Comparing ten minima of two electrons on three charges 3/4

Two electrons move in the continuum around fixed charges 3/4, 3/4 and 3/4. In atomic units Ĥ has their kinetic energy and all Coulomb energies, including C/R among the centres. E(R) is the lowest level of the symmetry named:
(a) X(1), X(2) and X(3) lie on a line in that order, with spacing R: ¹Σg⁺ (totally symmetric) of D∞h
(b) X(1), X(2) and X(3) lie on a line in that order, with spacings R and 5R/4: ¹Σ⁺ (totally symmetric) of C∞v
(c) X(1), X(2) and X(3) lie on a line in that order, with spacings R and 3R/2: ¹Σ⁺ (totally symmetric) of C∞v
(d) X(1), X(2) and X(3) lie on a line in that order, with spacings R and 2R: ¹Σ⁺ (totally symmetric) of C∞v
(e) X(1) and X(3) are each a distance R from X(2), at an angle of 30°: ¹A₁ of C2v
(f) X(1) and X(3) are each a distance R from X(2), at an angle of 45°: ¹A₁ of C2v
(g) X(1) and X(3) are each a distance R from X(2), at an angle of 75°: ¹A₁ of C2v
(h) X(1) and X(3) are each a distance R from X(2), at an angle of 90°: ¹A₁ of C2v
(i) X(1) and X(3) are each a distance R from X(2), at an angle of 120°: ¹A₁ of C2v
(j) X(1) and X(3) are each a distance R from X(2), at an angle of 150°: ¹A₁ of C2v
How do their minima over R compare?

Bounds are rounded outwards (lower ones down, upper ones up). Differences between minima and their percentages come from the printed bounds.

At sizes chosen from an uncertified scan of each curve, correlated Gaussians give upper bounds. Lower bounds come from Bazley's projection of the repulsion, or from Temple's inequality weighted by the inverse kinetic energy, with Bazley's bound on the next level of the same symmetry. Near each minimum:

curve | C | enclosures of E at sizes R
(a) | 2·(9/16)/1 + (9/16)/2 = 1.40625 | [−0.872902147, −0.872901237] at 1.508, [−0.87290604, −0.87290501] at 1.51, [−0.872903389, −0.872902402] at 1.522
(b) | (9/16)/1 + (9/16)/1.25 + (9/16)/2.25 = 1.2625 | [−0.86712074, −0.86711198] at 1.363, [−0.86713682, −0.86712852] at 1.37, [−0.86712032, −0.86711249] at 1.383
(c) | (9/16)/1 + (9/16)/1.5 + (9/16)/2.5 = 1.1625 | [−0.85428104, −0.85427164] at 1.283, [−0.85429658, −0.85428748] at 1.29, [−0.85427922, −0.85427045] at 1.302
(d) | (9/16)/1 + (9/16)/2 + (9/16)/3 ≈ 1.031 | [−0.8221789, −0.8221674] at 1.212, [−0.8222000, −0.8221875] at 1.22, [−0.8221805, −0.8221680] at 1.233
(e) | (9/16)/0.5176 + 2·(9/16)/1 ≈ 2.212 | [−0.86868612, −0.86868229] at 2.351, [−0.86869403, −0.86868994] at 2.36, [−0.86868720, −0.86868316] at 2.373
(f) | (9/16)/0.765 + 2·(9/16)/1 ≈ 1.860 | [−0.91545522, −0.91545204] at 1.85, [−0.91546026, −0.91545748] at 1.86, [−0.91545614, −0.91545305] at 1.864
(g) | 2·(9/16)/1 + (9/16)/1.218 ≈ 1.587 | [−0.92015357, −0.92015083] at 1.569, [−0.92015877, −0.92015615] at 1.58, [−0.92015320, −0.92015067] at 1.583
(h) | 2·(9/16)/1 + (9/16)/1.414 ≈ 1.523 | [−0.91015568, −0.91015291] at 1.5275, [−0.91015913, −0.91015701] at 1.53, [−0.91015429, −0.91015203] at 1.54
(i) | 2·(9/16)/1 + (9/16)/1.732 ≈ 1.450 | [−0.89005270, −0.89005082] at 1.504, [−0.89005675, −0.89005482] at 1.51, [−0.89005295, −0.89005099] at 1.514
(j) | 2·(9/16)/1 + (9/16)/1.932 ≈ 1.416 | [−0.87716345, −0.87716165] at 1.507, [−0.87716671, −0.87716479] at 1.51, [−0.87716314, −0.87716136] at 1.517

Scaling lengths by R turns R²Ĥ into a kinetic energy plus R times a fixed potential, so R²E is concave and lies above its chords. The chords through those sizes bound the minimum, and chords through further ones, which are not listed, show that E is higher in the rest of the range given. Where that range is open at one end or both, bounds without the electrons' repulsion cover what remains.

curve | sizes solved | range | R at the minimum | minimum | above (g)
(a) | 13 | all R | 1.508 to 1.522 | [−0.8729185, −0.87290501] | [0.04723765, 0.04726259] (±0.026%)
(b) | 13 | all R | 1.363 to 1.383 | [−0.8671488, −0.86712852] | [0.05300735, 0.05303908] (±0.030%)
(c) | 13 | all R | 1.283 to 1.302 | [−0.8543073, −0.85428748] | [0.06584885, 0.06588012] (±0.024%)
(d) | 13 | all R | 1.212 to 1.233 | [−0.822215, −0.8221875] | [0.09794115, 0.0979801] (±0.020%)
(e) | 13 | all R | 2.351 to 2.373 | [−0.8686977, −0.86868994] | [0.05145845, 0.05147766] (±0.019%)
(f) | 13 | all R | 1.85 to 1.864 | [−0.9154647, −0.91545748] | [0.00469145, 0.00471012] (±0.20%)
(g) | 13 | all R | 1.569 to 1.583 | [−0.9201676, −0.92015615] | —
(h) | 13 | all R | 1.5275 to 1.54 | [−0.9101666, −0.91015701] | [0.00998955, 0.01001059] (±0.11%)
(i) | 13 | all R | 1.504 to 1.514 | [−0.8900586, −0.89005482] | [0.03009755, 0.03011278] (±0.025%)
(j) | 14 | all R | 1.507 to 1.517 | [−0.8771698, −0.87716479] | [0.04298635, 0.04300281] (±0.019%)

The minima are ordered (g) < (f) < (h) < (i) < (j) < (a) < (e) < (b) < (c) < (d). At R = 1.58, (g) is at least 0.00469145 below each of the others anywhere in its range. Nothing is proved about other shapes.